Klein–Gordon levels of a spinless particle in the Tietz potential, from both sides

In the continuum in three dimensions (ħ = c = 1, unit mass), (E − V)²ψ = (1 − ∇²)ψ with V = −0.35/(r(1 + 0.005r)²). The less singular solution is taken at r = 0. Bound the lowest positive E for ℓ = 0, ℓ = 1 and ℓ = 2. Errors are relative to the binding energy 1 − E.

Bounds are rounded outwards (lower ones down, upper ones up). Errors come from the printed numbers.

In each sector, and for any φ(r), completing a square gives 1 − ∇² ≥ M = 1 + φ′ + (2ℓ + 2)φ/r − φ². A solution needs (E − V)² ≥ M somewhere, and V ≤ 0, so E ≥ inf L with L = V + √M. From above, a trial energy E < 1 is at or above the level once ⟨(E − V)²⟩ ≥ 1 + ⟨p²⟩ in some state, so any reduced radial function u gives E ≤ ⟨V⟩ + √(1 + ⟨p²⟩ − ⟨V²⟩ + ⟨V⟩²). From a simple start, and with coefficients from convex optimization, each step adds the term that does best and can be rounded and proved in interval arithmetic, with near ties going to the shorter formula. A few of the others, picked by rank, are compared with it, using unrounded and uncertified optima. The tables give L at a few radii, the lower bound's error, and the time to round and prove it. Errors are measured from the middle of a validated node count's interval.

Take ℓ = 0. As V ≥ −0.35/r, N = ½ + √(0.25 − 0.1225) ≈ 0.857071 gives E ≥ N/√(N² + 0.1225) ≥ 0.9257 (4.9%).
1. With φ = 0.15/r + 0.374, M = 0.1275/r² + 0.6358/r + 0.860124 and L ≥ 0.9274, tightest at r ≈ 0.91 and ∞.
2. Adding 1/(10 + r) removes 85% of the error. That gain would be 96% as large with e^(−0.1r) and 42% with e^(−2r). With φ = 0.14293/r + 0.37 + 0.096/(10 + r), M = 0.1225010151/r² + 0.6342318/r + 0.8631 + 0.16455744/(r(10 + r)) − 0.07104/(10 + r) − 0.105216/(10 + r)² and L ≥ 0.92892, tightest at r ≈ 2.1.
3. Adding r e^(−0.1r) removes 95% of the error. That gain would be 99% as large with e^(−0.2r) and 48% with r/(1 + r). With φ = 0.14294/r + 0.3696 + 0.084/(10 + r) + 0.00078r e^(−0.1r), φ′ + 2φ/r = 0.14294/r² + 0.7392/r + 0.084(20 + r)/(r(10 + r)²) + 0.000078(30 − r)e^(−0.1r) and L ≥ 0.92918, tightest at r ≈ 3.7.
4. Adding r/(25 + r²) removes 61% of the error. That gain would be 95% as large with r/√(25 + r²) and 22% with 1/(1 + r). With φ = 0.142929/r + 0.3696 + 0.0842/(10 + r) + 0.0009r e^(−0.1r) − 0.00297r/(25 + r²), φ′ + 2φ/r = 0.142929/r² + 0.7392/r + 0.0842(20 + r)/(r(10 + r)²) + 0.00009(30 − r)e^(−0.1r) − 0.00297(75 + r²)/(25 + r²)² and L ≥ 0.9291891, tightest at r ≈ 1.2 and 4.7.
A node count gives 0.92919496 < E < 0.92919497.
step | L(0.3) | L(1.3) | L(3) | L(5.6) | L(10) | error | time
1 | 0.9335 | 0.9278 | 0.9290 | 0.9297 | 0.9300 | 2.5% | 50 ms
2 | 0.93055 | 0.92904 | 0.92899 | 0.92937 | 0.92990 | 0.39% | 0.1 s
3 | 0.929184 | 0.929189 | 0.929182 | 0.929195 | 0.929348 | 0.021% | 0.3 s
4 | 0.9291906 | 0.9291894 | 0.9291910 | 0.9291909 | 0.9292903 | 0.0083% | 0.5 s
u = r e^(−0.43r) has ⟨p²⟩ = 0.1849, ⟨V⟩ ≈ −0.14709 and ⟨V²⟩ ≈ 0.04428, so the root is about 1.07808 and E ≤ 0.9310 (2.5%). u = r^0.86 e^(−0.379r) has ⟨p²⟩ ≈ 0.19950139, ⟨V⟩ ≈ −0.15083541 and ⟨V²⟩ ≈ 0.05578456, so the root is about 1.08003155 and E ≤ 0.9291962 (0.0017%). The Schrödinger level, near 0.94214 with its rest mass, is too high by about 18%.

Take ℓ = 1. As V ≥ −0.35/r, N = ½ + √(2.25 − 0.1225) ≈ 1.95860 gives E ≥ N/√(N² + 0.1225) ≥ 0.9844 (26%).
1. With φ = 0.2/r + 0.161, M = 0.56/r² + 0.5796/r + 0.974079 and L ≥ 0.98681, tightest at r ≈ 8.3.
2. Adding r/(50 + r) removes 89% of the error. That gain would be 97% as large with r e^(−0.05r). With φ = 0.0415/r + 0.178 − 0.0204r/(50 + r), M = 0.12277775/r² + 0.697226/r + 0.968316 − 0.1003068/(50 + r) + 0.0072624r/(50 + r) + 0.0204r/(50 + r)² − 0.00041616r²/(50 + r)² and L ≥ 0.987493, tightest at r ≈ 10.
3. Adding r e^(−0.02r) removes 99% of the error. That gain would be 98% as large with e^(−0.05r). With φ = 0.04141/r + 0.17595 − 0.021r/(50 + r) + 0.0002638r e^(−0.02r), φ′ + 4φ/r = 0.12423/r² + 0.7038/r − 0.042(125 + 2r)/(50 + r)² + 0.000005276(250 − r)e^(−0.02r) and L ≥ 0.98757478, tightest at r ≈ 7.8 and 20.
A node count gives 0.987575760 < E < 0.987575762.
step | L(3) | L(7.7) | L(13) | L(21) | L(30) | error | time
1 | 0.99558 | 0.98683 | 0.98719 | 0.98782 | 0.98818 | 6.2% | 50 ms
2 | 0.988076 | 0.987516 | 0.987515 | 0.987639 | 0.987773 | 0.67% | 0.1 s
3 | 0.9875893 | 0.98757479 | 0.98757534 | 0.98757483 | 0.98757936 | 0.0079% | 0.3 s
u = r² e^(−0.18r) has ⟨p²⟩ = 0.0324, ⟨V⟩ ≈ −0.02832842 and ⟨V²⟩ ≈ 0.00112941, so the root is about 1.01590998 and E ≤ 0.9875816 (0.047%). u = r^1.95 e^(−0.173r) has ⟨p²⟩ ≈ 0.031490283, ⟨V⟩ ≈ −0.027885409 and ⟨V²⟩ ≈ 0.001106147, so the root is about 1.015461340 and E ≤ 0.98757594 (0.0014%).

Take ℓ = 2. As V ≥ −0.35/r, N = ½ + √(6.25 − 0.1225) ≈ 2.97538 gives E ≥ N/√(N² + 0.1225) ≥ 0.99315 (71%).
1. With φ = 0.5/r + 0.093, M = 2.25/r² + 0.465/r + 0.991351 and L ≥ 0.99559, tightest at r ≈ 20.
2. Adding r/(100 + r) removes 94% of the error. That gain would be 94% as large with e^(−0.01r). With φ = 0.025/r + 0.1187 − 0.0292r/(100 + r), M = 0.124375/r² + 0.706265/r + 0.98591031 − 0.20294/(100 + r) + 0.00693208r/(100 + r) + 0.0292r/(100 + r)² − 0.00085264r²/(100 + r)² and L ≥ 0.995981, tightest at r ≈ 26.
3. Adding e^(−0.02r) removes 98% of the error. That gain would be 99.5% as large with r e^(−0.01r). With φ = 0.02463/r + 0.13 − 0.0467r/(100 + r) − 0.013078e^(−0.02r), φ′ + 6φ/r = 0.12315/r² + 0.78/r − 0.0934(350 + 3r)/(100 + r)² + 0.00026156(r − 300)e^(−0.02r)/r and L ≥ 0.99600341, tightest at r ≈ 18 and 45.
A node count gives 0.996003911 < E < 0.996003912.
step | L(10) | L(19) | L(30) | L(43) | L(70) | error | time
1 | 0.99799 | 0.99561 | 0.99584 | 0.99618 | 0.99648 | 10% | 50 ms
2 | 0.996156 | 0.995995 | 0.995985 | 0.996011 | 0.996062 | 0.57% | 0.1 s
3 | 0.99600849 | 0.99600342 | 0.99600383 | 0.99600344 | 0.99600792 | 0.013% | 0.3 s
u = r³ e^(−0.11r) has ⟨p²⟩ = 0.0121, ⟨V⟩ ≈ −0.01000688 and ⟨V²⟩ ≈ 0.00013102, so the root is about 1.00601646 and E ≤ 0.9960096 (0.14%). u = r^2.9 e^(−0.109r) has ⟨p²⟩ ≈ 0.012717450, ⟨V⟩ ≈ −0.010317597 and ⟨V²⟩ ≈ 0.000140365, so the root is about 1.006321786 and E ≤ 0.99600419 (0.0070%).

Without the node counts, the best bounds above put the steps from one of these levels to the next between 0.0583785 and 0.0583869, and between 0.0084274 and 0.0084295.